A waveguide of width 4 with three bulges

x | 0 | 6 | 8 | 11 | 15 | 18 | 20 | 22 | 28 | 30
ceiling | 4 | 7 | 5 | 3 | 3 | 6 | 4 | 5 | 7 | 4
floor | 0 | 0 | 0 | 0 | 0 | 0 | 0 | 0 | 0 | 0

Two hard walls run straight between these heights, and level beyond them. Bound the eigenvalues λₙ of −∇² below the continuum.

Bounds are rounded outwards (lower ones down, upper ones up), and all levels with the potential V are rounded down. Gaps and percentages come from the printed numbers.

The continuum's edge is π²/16 = 0.6168503. A cross-section of width w costs at least V = π²/w², so the lowest level of −f″ + Vf is a lower bound. Trial states f(x) times the local transverse ground state instead see W = V + (π²(a² + ab + b²)/3 + (a − b)²/4)/w², where a and b are the floor's and ceiling's slopes. So every level of −f″ + Wf is an upper bound (Born–Huang).

x | w | a, b | Ww²
0 to 6 | 4 to 7 | 0, 1/2 | 13π²/12 + 1/16 = 10.75
6 to 8 | 7 to 5 | 0, −1 | 4π²/3 + 1/4 = 13.41
8 to 11 | 5 to 3 | 0, −2/3 | 31π²/27 + 1/9 = 11.44
11 to 15 | 3 | 0, 0 | π² = 9.870
15 to 18 | 3 to 6 | 0, 1 | 4π²/3 + 1/4 = 13.41
18 to 20 | 6 to 4 | 0, −1 | 4π²/3 + 1/4 = 13.41
20 to 22 | 4 to 5 | 0, 1/2 | 13π²/12 + 1/16 = 10.75
22 to 28 | 5 to 7 | 0, 1/3 | 28π²/27 + 1/36 = 10.26
28 to 30 | 7 to 4 | 0, −3/2 | 7π²/4 + 9/16 = 17.83

At the energy edge − κ², the solution that decays on the left starts with f′/f = κ. By Sturm, a level lies lower exactly if f has a node or ends with f′/f < −κ. In unit steps, integrate with each step's least V at κ = 0.55, and with its largest W at κ = 0.45. The integration carries unrounded values.

to x | w there | least V | f′/f | largest W | f′/f
1 | 9/2 | 0.487 | 0.469 | 0.672 | 0.486
2 | 5 | 0.395 | 0.376 | 0.531 | 0.408
3 | 11/2 | 0.326 | 0.282 | 0.430 | 0.301
4 | 6 | 0.274 | 0.188 | 0.356 | 0.185
5 | 13/2 | 0.234 | 0.088 | 0.299 | 0.054
6 | 7 | 0.201 | −0.027 | 0.255 | −0.109
7 | 6 | 0.201 | −0.149 | 0.372 | −0.170
8 | 5 | 0.274 | −0.223 | 0.536 | −0.063
9 | 13/3 | 0.395 | −0.185 | 0.609 | 0.128
10 | 11/3 | 0.526 | 0.015 | 0.851 | 0.459
11 | 3 | 0.734 | 0.380 | 1.271 | 0.833
12 | 3 | 1.097 | 0.772 | 1.097 | 0.827
13 | 3 | 1.097 | 0.864 | 1.097 | 0.826
14 | 3 | 1.097 | 0.881 | 1.097 | 0.826
15 | 3 | 1.097 | 0.884 | 1.097 | 0.826
16 | 4 | 0.617 | 0.642 | 1.490 | 1.008
17 | 5 | 0.395 | 0.443 | 0.838 | 0.732
18 | 6 | 0.274 | 0.278 | 0.536 | 0.498
19 | 5 | 0.274 | 0.185 | 0.536 | 0.416
20 | 4 | 0.395 | 0.223 | 0.838 | 0.577
21 | 9/2 | 0.487 | 0.319 | 0.672 | 0.532
22 | 5 | 0.395 | 0.303 | 0.531 | 0.426
23 | 16/3 | 0.347 | 0.258 | 0.411 | 0.296
24 | 17/3 | 0.307 | 0.200 | 0.361 | 0.186
25 | 6 | 0.274 | 0.132 | 0.320 | 0.074
26 | 19/3 | 0.246 | 0.055 | 0.285 | −0.057
27 | 20/3 | 0.222 | −0.038 | 0.256 | −0.239
28 | 7 | 0.201 | −0.162 | 0.231 | −0.583
29 | 11/2 | 0.201 | −0.336 | 0.590 | −0.930
30 | 4 | 0.326 | −0.488 | 1.115 | −1.495

The first ends above −0.55 with no node, so no level is below 0.3143. The second ends below −0.45, so λ₁ ≤ 0.4144. These and finer steps give these levels, where with V only the first is a bound:

step | levels with V | with W
1 | 0.3165, 0.3312, 0.4483, 0.5632, 0.5761 | 0.4108, 0.4459
1/4 | 0.3339, 0.3519, 0.4899, 0.5902, 0.6051 | 0.3865, 0.4138, 0.61240
1/32 | 0.3396, 0.3588, 0.5032, 0.5979, 0.61374 | 0.3801, 0.4055, 0.5987

Cutting off a lead 1.5 widths down with a Robin wall of coefficient κ leaves a tail that costs at least its threshold minus κ². So λₙ is at least the smaller of that and the cut region's n-th level, which finite elements bound by Lehmann–Goerisch. The same functions, with tails that decay at the rate κ, give upper bounds. Binding is the edge minus the upper bound.

n | κ | lower | upper | binding/edge | gap/binding
1 | 0.5009 | 0.365826 | 0.365828 | 40.7% | 0.00080%
2 | 0.478 | 0.388311 | 0.388312 | 37.0% | 0.00044%
3 | 0.2501 | 0.554266 | 0.554280 | 10.1% | 0.022%
4 | 0.01194 | 0.6167057 | 0.6167075 | 0.023% | 1.3%

Neumann cuts at x = 0 and 30 leave level 5 at or above 0.6686, so exactly four levels lie below the edge. Of the binding energies of the first three, in steps of 1/32, V gives 110%, 113% and 182%, and W gives 94%, 92% and 29%. The stepped V also has one spurious level.